Casimir bounds for Fe₁₀ as a ring of 10 with third-neighbour bonds

All 10 sites are Fe³⁺ (s = 5/2). H = Σ J Sᵢ·Sⱼ over 20 bonds (model values, cm⁻¹):
J = 60 on 1–10, 2–3, 4–5, 6–7, 8–9
J = 30 on 1–4, 1–8, 2–5, 2–9, 3–6, 3–10, 4–7, 5–8, 6–9, 7–10
J = 20 on 1–2, 3–4, 5–6, 7–8, 9–10
Bound E₀, the lowest of its 6.0×10⁷ energies, by splitting H into solvable pieces.

Bounds, including those in the coupled state's steps, are rounded outwards (lower ones down, upper ones up). Gaps, the slack and its shares come from the printed numbers.

If H is a sum of pieces, E₀ is at least the sum of their lowest eigenvalues. S(A) sums the spins on the sites A, so S(A)² = Σ s(s+1) + 2Σ Sᵢ·Sⱼ. Two such spins of sizes a and b, coupled to c (written a ⊗ b → c), have S(A)·S(B) = [c(c+1) − a(a+1) − b(b+1)]/2. Images are under the 10 symmetries generated by (1 2)(3 10)(4 9)(5 8)(6 7) and (1 3 5 7 9)(2 4 6 8 10).

Minimizing each bond, E₀ ≥ −5×20×(5/2)×(5/2 + 1) − 10×30×(5/2)×(5/2 + 1) − 5×60×(5/2)×(5/2 + 1) = −6125. That would need S₁·S(2,4,8,10) = −4×8.75 = −35, below its minimum −27.5.

A star is a site with some of its neighbours. A linear program shares the couplings among stars:
  10 S₁·S(2,8,10) ≥ −10×(5/2)×(15/2 + 1) = −212.5 [10 images]
  15 S₁·S(4,10) ≥ −15×(5/2)×(5 + 1) = −225 [10 images]
  5 S₁·S(8,10) ≥ −5×(5/2)×(5 + 1) = −75 [10 images]
Pairs in several pieces get their full J: 2×10 = 20 on 1–2; 2×15 = 30 on 1–4; 2×10 + 2×5 = 30 on 1–8; 2×15 + 2×10 + 2×5 = 60 on 1–10 (and pairs equivalent by symmetry). So E₀ ≥ −10×212.5 − 10×225 − 10×75 = −5125. Bicliques such as S(1,3)·S(2,4,10) gain nothing.

Any state's mean energy bounds E₀ from above. A collinear state with 2, 4, 6, 8, 10 down satisfies every bond and gives −5×375 − 10×187.5 − 5×125 = −4375. In a coupled state Sᵢ acts as gᵢS(A) (projection theorem), with g = 1 at first. Joining A to B adds the energy K times the product S(A)·S(B), where K = Σ J gᵢgⱼ over the bonds between them:
  Align S(1,3,5,7) to 10: g = 1/4.
  Align S(2,6,8,10) to 10: g = 1/4.
  S(2,6,8,10) with S₉, 10 ⊗ 5/2 → 15/2: product (63.75 − 110 − 8.75)/2 = −27.5, K = 2×30×(1/4) + 60×(1/4) + 20×(1/4) = 35, energy −962.5; g scales by (110 − 27.5)/63.75 = 22/17 and −5/17.
  S(2,6,8,9,10) with S₄, 15/2 ⊗ 5/2 → 10: product (110 − 63.75 − 8.75)/2 = 18.75, K = 0, energy 0; g scales by (63.75 + 18.75)/110 = 3/4 and 1/4.
  S(1,3,5,7) with S(2,4,6,8,9,10), 10 ⊗ 10 → 0: product (0 − 110 − 110)/2 = −110, K = 3×20×(33/136)×(1/4) + 2×30×(1/4)×(1/4) + 6×30×(33/136)×(1/4) + 3×60×(33/136)×(1/4) + 20×(1/4)×(1/4) + 60×(1/4)×(1/4) = 4655/136, energy < −3765.0.
So E₀ ≤ −962.5 − 3765.0 = −4727.5, with S = 0.

method | certified E₀ | relative gap to −4818.6
20 bonds | ≥ −6125.0 | 27%
+ 110 stars | ≥ −5125.0 | 6.4%
+ 50 bicliques | ≥ −5125.0 | 6.4%
+ mixtures of S(A)², S(B)², S(A)·S(B) (0.1 s) | ≥ −5125.0 | 6.4%
SDP, ⟨O†O⟩ ≥ 0 for O linear in the spins (7 moments, <0.1 s) | ≥ −6125.1 | 27%
SDP, O quadratic (128 moments, 0.1 s) | ≥ −4822.2 | 0.075%
collinear | ≤ −4375.0 | 9.2%
coupled | ≤ −4727.5 | 1.9%
matrix-product state (80 multiplets kept, S = 0, 2 s) | ≤ −4818.6 | 0

Uncertified ⟨Sᵢ·Sⱼ⟩, averaged over images, in the matrix-product state (coupled state in brackets): −6.44 (−6.75) on 1–2, −6.62 (−6.75) on 1–4, −6.63 (−6.75) on 1–8, −7.29 (−6.75) on 1–10. The last split's slack, −4818.6 + 5125 = 306.4, divides among its pieces by how far their means in that state (from unrounded correlations) exceed their minima:
piece | mean | minimum | share with images
15 S₁·S(4,10) | −208.7 | −225 | 53%
10 S₁·S(2,8,10) | −203.6 | −212.5 | 29%
5 S₁·S(8,10) | −69.6 | −75 | 18%